Three different atoms in a one-dimensional trap

Atoms A, B and C of masses 3, 6 and 1 move on a continuous line, each in a harmonic trap with ħ = ω = 1. Pairs repel by gδ(x − x′), with g(AB) = 10, g(AC) = 5 and g(BC) = 2. E is the lowest level of odd parity of the internal motion, without the centre of mass's ½.

Bounds are rounded outwards (lower ones down, upper ones up). Gaps come from the printed numbers.

In mass-scaled coordinates this is a plane oscillator, where a pair of reduced mass μ makes a δ line of strength γ = g√μ: 10√2 = 14.142 for AB, 5√(3/4) = 4.3301 for AC and 2√(6/7) = 1.8516 for BC. Each ordering fills a wedge of angle φ, with cos²φ = 2 × (3/4)/3² = 1/6 (65.91°) for BAC, cos²φ = 2 × (6/7)/6² = 1/21 (77.40°) for ABC and cos²φ = (3/4) × (6/7)/1² = 9/14 (36.70°) for ACB. Free levels are 2, 2, 4, 4, 4, 4, 6, 6, …, and hard cores on all three pairs give 1 + 180°/77.40° in ABC, so 2 ≤ E ≤ 3.326.

In the free states with (1, 0) and (0, 1) quanta along and across AB, √π V = 14.142 × [[1, 0], [0, 0]] + 4.3301 × [[1/6, 0.3727], [0.3727, 5/6]] + 1.8516 × [[1/21, −0.2130], [−0.2130, 20/21]] ≈ [[14.952, 1.219], [1.219, 5.372]], with eigenvalues 5.219 and 15.105, so first order estimates 2 + 5.219/√π = 4.945, beyond even the hard-core value.

Weinstein weakens each line by letting it act on only n Hermite modes. With G their free resolvent, each negative eigenvalue of 1/γ + G(ε) is a level lifted above ε. Take ε = 2.97 and the mode x exp(−x²/2), which leaves 1.47 for the motion across. On one line G = Γ(−0.485)/2Γ(0.015) = −0.02685. Between lines whose directions differ by θ, √π G = Σⱼ C(2j, j) 4⁻ʲ cos²ʲ⁻¹θ (cos²θ − 2j sin²θ)/(2j + 2 − ε):
AB and AC, θ = 65.91°: √(1/6) × [−1/0.97 − (3/4)/1.03 − (19/96)/3.03 − (145/3456)/5.03 − 0.00823/7.03 + …], so the whole series gives G = −0.42245
AB and BC, θ = 77.40°: √(1/21) × [−1/0.97 − (13/14)/1.03 − (79/1176)/3.03 − (85/21168)/5.03 − 0.000224/7.03 + …], so G = −0.24075
AC and BC, θ = 180° − 36.70°: −√(9/14) × [−1/0.97 − (1/28)/1.03 − (297/1568)/3.03 − (1215/6272)/5.03 − 0.161/7.03 + …], so G = 0.55372.
On AB, AC and BC, 1/γ + G = [[0.07071 − 0.02685, −0.42245, −0.24075], [−0.42245, 0.23094 − 0.02685, 0.55372], [−0.24075, 0.55372, 0.54006 − 0.02685]], with eigenvalues −0.361, −0.00089 and 1.12. Of two free levels under 2.97, none can stay, so E ≥ 2.97. At 3.02, [[0.088, −0.420, −0.240], [−0.420, 0.249, 0.532], [−0.240, 0.532, 0.558]] lifts one of two, too few.

Rayleigh–Ritz with polynomials in each wedge's polar coordinates gives upper bounds. Gaps are relative to the shift from 2, about 0.984.
n | trial functions | lower | upper | gap | time
1 | hard cores | 2.97 | 3.33 | 37% | 70 ms
2 | 18 | 2.9825 | 2.9894 | 0.70% | 80 ms
4 | 60 | 2.98371 | 2.98396 | 0.025% | 90 ms
8 | 126 | 2.983892 | 2.983934 | 0.0043% | 0.14 s
16 | 270 | 2.9839245 | 2.9839327 | 0.00083% | 0.30 s
32 | 432 | 2.9839309 | 2.9839326 | 0.00017% | 0.74 s
So 2.9839309 ≤ E ≤ 2.9839326. Eight modes give 2.133 without AB (whose trial ⟨V⟩ is 0.036), 2.487 without AC (whose trial ⟨V⟩ is 0.019) and 2.467 without BC (whose trial ⟨V⟩ is 0.216).

The same methods enclose the other low levels of this symmetry.
level | free | bounds (lower at n = 8) | all cores hard
second | 2 | [3.471944, 3.472019] | 1 + 180°/65.91° ≈ 3.731 in BAC
third | 4 | [4.629624, 4.629645] | 3 + 180°/77.40° ≈ 5.326 in ABC
fourth | 4 | [4.95537, 4.95551] | 1 + 360°/77.40° ≈ 5.651 in ABC
fifth | 4 | [5.41986, 5.42018] | 3 + 180°/65.91° ≈ 5.731 in BAC
sixth | 4 | [5.515059, 5.515077] | 1 + 180°/36.70° ≈ 5.905 in ACB

Scaling all couplings:
g(AB), g(AC), g(BC) | lower at n = 16 | upper
1, 0.5, 0.2 | 2.2538373 | 2.2538377
5, 2.5, 1 | 2.7636775 | 2.7636825
20, 10, 4 | 3.1362614 | 3.1362711
100, 50, 20 | 3.2847694 | 3.2847790